Is there a bond in the 3dδg state of Li₂⁵⁺?

An electron in ℝ³ has H = −½Δ − 3/r_A − 3/r_B in atomic units, with A and B fixed R apart. In ξ = (r_A+r_B)/R and η = (r_B−r_A)/R, the level that becomes 3d in the united atom, 3dδg, has axial angular momentum m = 2, no node in ξ and no node in η. With its energy E(R), does W = E + 9/R have a well, or dip under its limit at infinite R?

Bounds are rounded outwards (lower ones down, upper ones up), with R²E rounded down and distances after "good to" up. The percentage and the limit on t come from the printed numbers, and are rounded down.

At large R, 3dδg becomes the symmetric pair of n = 3 parabolic states with n₁ = 0, n₂ = 0, at −1/2. There W ≈ −1/2 + 6/R + 12/R³ (uncertified), which repels at long range through the charges 3 and 2 of the fragments.

With E = −2p²/R², 2r_Ar_B(H−E) is the sum of X = −∂(ξ²−1)∂ + 4/(ξ²−1) + p²(ξ²−1) − 6Rξ on ξ > 1 and Y = −∂(1−η²)∂ + 4/(1−η²) + p²(1−η²) on |η| < 1. X's lowest eigenvalue α and Y's lowest β grow with p and cancel at the level, so 3dδg lies above a trial energy exactly when α + β > 0 there. On Laguerre and Legendre series, X and Y are diagonal plus a sum of squares. Dropping the squares beyond a cut gives exact floors under α and β, and zeroing the coefficients beyond it gives ceilings. At R = 80, cuts at N Laguerre and L Legendre terms of the right parity give:
N | L | W ≥ | W ≤ | above −1/2?
2 | 7 | −0.7653 | −0.3917 | undecided
2 | 8 | −0.5698 | −0.4116 | undecided
2 | 9 | −0.4603 | −0.4207 | yes
2 | 10 | −0.4314 | −0.4239 | yes
2 | 11 | −0.4261 | −0.4247 | yes
2 | 12 | −0.4252 | −0.4249 | yes

By the virial theorem the product RE falls as R grows, with slope −⟨−½Δ⟩. So a floor under E at R keeps W ≥ −1/2 inwards as far as (RE + 9)/(−1/2). From R = 80:
E(80) ≥ −0.538, so RW ≥ 80×(−0.538) + 9 = −34.04, good to 69.
E(69) ≥ −0.544, so RW ≥ 69×(−0.544) + 9 = −28.536, good to 58.
E(58) ≥ −0.552, so RW ≥ 58×(−0.552) + 9 = −23.016, good to 47.
E(47) ≥ −0.564, so RW ≥ 47×(−0.564) + 9 = −17.508, good to 36.
E(36) ≥ −0.584, so RW ≥ 36×(−0.584) + 9 = −12.024, good to 25.
E(25) ≥ −0.62, so RW ≥ 25×(−0.62) + 9 = −6.5, good to 13.
E(13) ≥ −0.729, so RW ≥ 13×(−0.729) + 9 = −0.477, good to 1.
E(1) ≥ −1.84, so RW ≥ 1×(−1.84) + 9 = 7.16, which isn't negative.
These 8 steps (70 ms) prove W ≥ −1/2 for all R ≤ 80. They exclude neither a well above −1/2 nor one beyond 80. The 6/R alone would allow steps of 6/(1/2) ≈ 12; the first is 11, and the shortest but the last 11.

As the lowest level of its symmetry, 3dδg also has a concave R²E, since in lengths scaled by R it is the minimum of expectation values that are linear in R. So its chords are floors, and 4 of them (with coefficients shown rounded) do the same work:
0 to 10: R²E from 0 to −79.94, so W ≥ 1.006/R ≥ 0.10060
10 to 20: R²E from −79.94 to −259.59, so W ≥ 99.71/R² − 8.965/R ≥ −0.19898
20 to 40: R²E from −259.59 to −919.75, so W ≥ 400.57/R² − 24.008/R ≥ −0.35973
40 to 80: R²E from −919.75 to −3439.87, so W ≥ 1600.37/R² − 54.003/R ≥ −0.45558

At R = 80, E ≤ −0.53747 lies at least 0.0374 under −1/2, which is at least 33.2% of the repulsion 9/80. Multiplying both charges by t and dividing R by t multiplies E by t² and the repulsion by t³, so 3dδg would dip under its limit for t < 0.332.